The order of the low levels of BeLiH⁶⁺ (line, R = 1.5 bohr)

Two electrons move in the continuum around fixed nuclei: Be, Li and H lie on a line in that order, with spacing R, where R = 1.5. In atomic units Ĥ = h₁ + h₂ + 1/r₁₂, with h = −∇²/2 − 4/r_Be − 3/r_Li − 1/r_H. Energies omit the nuclear repulsion, 3/1.5 + 12/1.5 + 4/3 ≈ 11.333. The point group is C∞v, of whose rotations about the z axis only multiples of 45° are used to sort the states. Levels are numbered 1¹Σ⁺, 2¹Σ⁺, … in each sector. How much of their order can be proved?

Bounds are rounded outwards (lower ones down, upper ones up). Gaps come from the printed numbers.

The states of h below −1.81 are counted by the eigenvalues above 1 of its Birman–Schwinger kernel. Expanding that in 1950 Sturmians, with a bound on the rest, shows that eigenvalue number 24 is at most 0.969, so there are only 23: 9×σ + 5×π + 2×δ. Gaussian orbitals |i⟩ approximate those, and 4×σ + 2×π more allow for correlation. Bounds on their residuals prove h ≥ Σ eᵢ|i⟩⟨i| − 1.81(1 − P), where P projects on all 31. These are the main ones used below, with their radius about the centre of charge, their mean inverse distance from each kind of centre (which shows where they sit) and their e:

orbital | √⟨r²⟩ | ⟨1/r_Be⟩ | ⟨1/r_Li⟩ | ⟨1/r_H⟩ | e
1σ | 1.01 | 3.96 | 0.69 | 0.34 | −10.363
2σ | 0.769 | 0.75 | 2.99 | 0.64 | −7.832
1π | 1.29 | 0.97 | 0.80 | 0.41 | −4.317
3σ | 1.20 | 1.09 | 1.11 | 0.62 | −4.315
4σ | 1.8 | 0.79 | 0.76 | 0.59 | −3.729
5σ | 2.0 | 0.80 | 0.74 | 0.73 | −3.519

Without repulsion a configuration has its bare energy, the sum of its e. A state with an electron outside P is only known to lie above −10.363 − 1.81 = −12.173, a ceiling on every bound from these orbitals. Bazley's projection restores part of the repulsion: by Cauchy–Schwarz, 1/r₁₂ is at least the operator that is (Q r₁₂ Q)⁻¹ on a set Q of configurations and 0 elsewhere, so that replacement lowers every level. Here Q holds all 961 products, and the true Ĥ in the same space gives upper bounds (18 s). Each gap is relative to the level's distance below the one-electron ion at −10.360.

level | leading configuration (uncertified) | its bare energy | lower | upper | gap
1¹Σ⁺ | (1σ)² 93% | −10.363 − 10.363 = −20.726 | −18.653 | −18.444 | 2.6%
1³Σ⁺ | 1σ 2σ over 99% | −10.363 − 7.832 = −18.195 | −17.505 | −17.494 | 0.15%
2¹Σ⁺ | 1σ 2σ 93% | −10.363 − 7.832 = −18.195 | −17.423 | −17.379 | 0.63%
3¹Σ⁺ | (2σ)² 96% | −7.832 − 7.832 = −15.664 | −14.064 | −13.920 | 4.0%
2³Σ⁺ | 1σ 3σ 85% | −10.363 − 4.315 = −14.678 | −13.911 | −13.889 | 0.62%
1³Π | 1σ 1π 95% | −10.363 − 4.317 = −14.680 | −13.877 | −13.855 | 0.63%
4¹Σ⁺ | 1σ 3σ 65% | −10.363 − 4.315 = −14.678 | −13.834 | −13.791 | 1.3%
1¹Π | 1σ 1π 91% | −10.363 − 4.317 = −14.680 | −13.830 | −13.794 | 1.0%
3³Σ⁺ | 1σ 4σ 76% | −10.363 − 3.729 = −14.092 | −13.516 | −13.500 | 0.51%
5¹Σ⁺ | 1σ 4σ 59% | −10.363 − 3.729 = −14.092 | −13.459 | −13.406 | 1.7%
4³Σ⁺ | 1σ 5σ 77% | −10.363 − 3.519 = −13.882 | −13.125 | −13.097 | 1.0%

The same calculation puts every other level at −13.040 or above, so exactly 5·1 + 1·2 + 4·3 + 1·6 = 25 states lie lower, counting each level's spin and spatial degeneracy. The proved order is 1¹Σ⁺ < 1³Σ⁺ < 2¹Σ⁺ < 3¹Σ⁺ < 2³Σ⁺ < 1³Π < {4¹Σ⁺, 1¹Π} < 3³Σ⁺ < 5¹Σ⁺ < 4³Σ⁺, with overlapping enclosures in braces.

Separate Temple–Lehmann bounds with correlated Gaussians narrow 1¹Σ⁺ to [−18.457026, −18.4569875], 1³Σ⁺ to [−17.4953061, −17.4952822], 2¹Σ⁺ to [−17.383203, −17.383105] and 1³Π to [−13.85950, −13.85847].

Where one configuration makes up at least half of both a triplet and a singlet of the same symmetry, the best of these enclosures test Hund's rule. The means are those of the pure configuration in each spin:

configuration | levels | ⟨r₁₂⟩ | ⟨1/r₁₂⟩ | singlet − triplet | lower level
1σ 2σ | 1³Σ⁺, 2¹Σ⁺ | 1.54, 1.50 | 0.702, 0.779 | [0.1120792, 0.1122011] | triplet
1σ 3σ | 2³Σ⁺, 4¹Σ⁺ | 1.46, 1.39 | 0.882, 1.09 | [0.055, 0.120] | triplet
1σ 1π | 1³Π, 1¹Π | 1.35, 1.29 | 0.885, 1.01 | [0.02847, 0.06550] | triplet
1σ 4σ | 3³Σ⁺, 5¹Σ⁺ | 1.86, 1.85 | 0.661, 0.759 | [0.041, 0.110] | triplet